Bounds on the spin states of a ligand-bridged chain of three spin-1/2 ions, with an extra electron

The cluster has five orbitals and eight electrons, with model parameters in eV:
- ions A, B and C: orbital d₁ at ε = −2; U = 6
- ligands L and M: orbital p at ε = −4; U = 4
Each atom has Σ εᵢnᵢ + U Σ nᵢ↑nᵢ↓. The hopping −t Σσ (c†ᵢσ cⱼσ + h.c.) has t = 1.2 for A(d₁)–L(p), B(d₁)–L(p), B(d₁)–M(p) and C(d₁)–M(p).

E(S) is this finite model's lowest energy with total spin S, measured from −10 eV, the rounded minimum without hopping. Which spin is lowest, and how much of the Hilbert space does a proof need?

Bounds are rounded outwards (lower ones down, upper ones up, after a tiny safety margin that can shift even round values). Unless stated otherwise, differences and percentages come from the printed numbers, and those marked ≤ are rounded up.

Write n(s) for an atom with n electrons and spin s. The atomic multiplets used below are
- A, B and C: 0(0) at 0; 1(1/2) at −2; 2(0) at 2
- L and M: 0(0) at 0; 1(1/2) at −4; 2(0) at −4

Sort the states of spin S into classes by the multiplet on each atom, merging classes that differ by a symmetry of the bond pattern. If a state's parts have lengths xₖ, then ⟨H⟩ ≥ Σ fₖxₖ² − 2Σ τₖₗxₖxₗ, where fₖ is class k's atomic energy and τₖₗ, for l < k, is the norm of the hopping between two classes. So this comparison matrix's lowest eigenvalue bounds E(S) from below. The matrix has nine classes for S = 0 and six classes for S = 1.

class | A L B M C | f | τ to earlier rows, S = 0 | τ to earlier rows, S = 1 | x² at the bound, S = 0 | true weight
1 | 1(1/2) 2(0) 2(0) 2(0) 1(1/2) | 0 | – | – | 0.201 | 0.201
2 | 2(0) 2(0) 1(1/2) 2(0) 1(1/2) | 0 | – | – | 0.547 | 0.547
3 | 2(0) 1(1/2) 2(0) 2(0) 1(1/2) | 4 | 1.70 to 1, 1.20 to 2 | 1.70 to 1, 1.20 to 2 | 0.120 | 0.120
4 | 2(0) 2(0) 1(1/2) 1(1/2) 2(0) | 4 | 1.20 to 2 | 1.20 to 2 | 0.068 | 0.068
5 | 2(0) 2(0) 2(0) 1(1/2) 1(1/2) | 4 | 1.20 to 2 | 1.20 to 2 | 0.040 | 0.040
6 | 2(0) 2(0) 0(0) 2(0) 2(0) | 6 | 2.40 to 4 | no such state | 0.007 | 0.007
7 | 2(0) 2(0) 2(0) 2(0) 0(0) | 6 | 1.70 to 5 | no such state | 0.002 | 0.002
8 | 2(0) 1(1/2) 2(0) 1(1/2) 2(0) | 8 | 1.70 to 3, 1.70 to 4 | 1.70 to 3, 1.70 to 4 | 0.012 | 0.012
9 | 2(0) 2(0) 2(0) 0(0) 2(0) | 12 | 1.70 to 4, 1.70 to 5 | no such state | 0.003 | 0.003

With their entries unrounded, the matrices' lowest eigenvalues are at least −1.3087 and −1.2169. Next, keep all states below a cut in f. Alone they give an upper bound. Keeping their coupling to the rest, whose own block is replaced by floors from its comparison matrix, gives a lower bound. For S = 0 the cuts keep 3, 9 and 13 of 15 states. The last row is a verified diagonalization, and the others took 0.08 s in all.

method | E(0) | E(1)
classes by charge alone | ≥ −1.309 | ≥ −1.217
classes by multiplet | ≥ −1.309 | ≥ −1.217
cut at 1 eV | [−1.309, 0.001] | [−1.217, 0.001]
cut at 6 eV | [−1.309, −1.124] | [−1.217, −1.124]
cut at 10 eV | [−1.309, −1.266] | [−1.217, −1.216]
all states | [−1.3087, −1.3086] | [−1.2169, −1.2168]

For S = 0 the multiplet bound is tight to 10⁻⁶ eV before rounding. The ground state is a singlet, and the triplet is 91.7 to 91.9 meV higher. Given its upper bound, the rows down to classes by charge alone already exclude the other spin shown.

With every hopping scaled, the bound by multiplet and a numerical eigenvector give these brackets.

factor | E(0) | E(1) | width/|E(0)|
0.25 | [−0.08932, −0.08931] | [−0.08878, −0.08877] | ≤0.02%
0.5 | [−0.34984, −0.34983] | [−0.34195, −0.34194] | ≤0.01%
1.5 | [−2.70387, −2.70386] | [−2.39478, −2.39477] | ≤0.01%
2 | [−4.36969, −4.36968] | [−3.73713, −3.73712] | ≤0.01%